Barta's bound for the XXZ model on a trivalent cage of 6 quadrilaterals and 6 hexagons

For 20 spins 1/2, H = Σ (SᵢˣSⱼˣ + SᵢʸSⱼʸ + 2 SᵢᶻSⱼᶻ) over 30 bonds: the path 1–2–…–20, 1–16, 1–18, 2–7, 3–6, 4–15, 5–10, 8–19, 9–12, 11–14, 13–20, 17–20. Bound the lowest energy E with total Sᶻ = 0, and the step from E to the lowest energy with Sᶻ = 1.

Bounds are rounded outwards (lower ones down, upper ones up) unless marked “about”, and the stars' minima are rounded down. Errors and the step's range come from the printed bounds.

Rotating the sublattice {1,3,5,7,9,11,13,15,17,19} by π about z (Marshall) makes every exchange element −1/2, so E ≥ min Hψ/ψ for any ψ > 0 on the 184,756 configurations with 10 spins down. If a counts antiparallel bonds, ψ = 1 has Hψ/ψ = 15 − 1.5a. As a is at most 30 and averages 30×2×10×10/(20×19) = 300/19, −30 ≤ E ≤ −8.684.

Take ψ = tᵃ with t = 1.51. Exchanging an antiparallel bond's spins adds −½t^(the change in a) to the diagonal energy. The worst configuration at each a:
a | configurations | down spins of the worst | Hψ/ψ
30 | 2 | {1,3,5,7,9,11,13,15,17,19} | −15 − ½(30t⁻⁴) ≥ −17.886
26 | 78 | {1,5,6,7,9,11,13,15,17,19} | −11 − ½(t⁴ + 2 + 4t⁻² + 19t⁻⁴) ≥ −17.304
24 | 614 | {2,4,6,8,9,10,13,14,16,18} | −9 − ½(2t² + 4 + 6t⁻² + 12t⁻⁴) ≥ −15.750
22 | 3714 | {1,2,3,4,9,11,13,15,17,19} | −7 − ½(3t⁴ + 8t⁻² + 11t⁻⁴) ≥ −17.611
20 | 15,402 | {2,3,4,8,9,11,13,15,17,18} | −5 − ½(2t⁴ + 10 + 4t⁻² + 4t⁻⁴) ≥ −16.461
18 | 38,528 | {5…9,11,13,15,16,17} | −3 − ½(4t⁴ + t² + 3 + 5t⁻² + 5t⁻⁴) ≥ −17.616
16 | 55,722 | {2,3,4,8,9,12,13,15,17,18} | −1 − ½(4t⁴ + 12) ≥ −17.398
14 | 45,150 | {3,4,7,8,9,12,13,15,16,17} | 1 − ½(5t⁴ + 2t² + 7) ≥ −17.778
12 | 19,810 | {1,2,3,4,8,9,12,13,15,16} | 3 − ½(6t⁴ + 4t² + 2) ≥ −18.157
10 | 4986 | {1,2,7…11,14,15,16} | 5 − ½(8t⁴ + 2t²) ≥ −18.076
8 | 696 | {1,2,3,4,11…16} | 7 − ½(8t⁴) ≥ −13.796
6 | 54 | {5…14} | 9 − ½(6t⁴) ≥ −6.597
So E ≥ −18.157. Raising t worsens the row a = 12, and lowering it a = 30. Numerically, those values of a hold <0.001% and 61% of the true state's weight.

For comparison, a star of d bonds with Sᶻ = m has its lowest level at −Δ/4 − ½√((d+1)²/4 + (Δ² − 1)m²) if |m| ≤ (d − 1)/2, where Δ = 2 is the zz coupling. Its polarized states, at Δd/4, lie higher. H is the sum of the stars of 3 bonds around {1,3,5,7,9,11,13,15,17,19}, with the minima −0.5 − ½√(2² + 3×1²), so E ≥ −10×1.823 = −18.23.

The eigenvector certifies −16.86729 ≤ E ≤ −16.86728. Barta's and Rayleigh's bounds, each optimized, with parameters counted after symmetry and errors relative to that upper end:
  tᵃ (1 parameter, 0.4 s): −17.924 (6.3%) and −16.275 (3.5%)
  a factor per bond (6 parameters, 0.5 s): −17.911 (6.2%) and −16.298 (3.4%)
  + pairs at distance 2 (14 parameters, 0.9 s): −17.476 (3.6%) and −16.375 (2.9%)
  + all pairs (33 parameters, 2 s): −17.161 (1.7%) and −16.595 (1.6%)
Rayleigh's best t is about 1.917, and at its unrounded value Barta's bound is about −52.7.

With 9 spins down, such functions give [−15.725, −14.609]. So by them alone the step lies between −15.725 + 16.595 = 0.87 and −14.609 + 17.161 = 2.552. That sector's eigenvector certifies [−14.76880, −14.76879], and the two eigenvectors narrow the difference to [2.09848, 2.0985].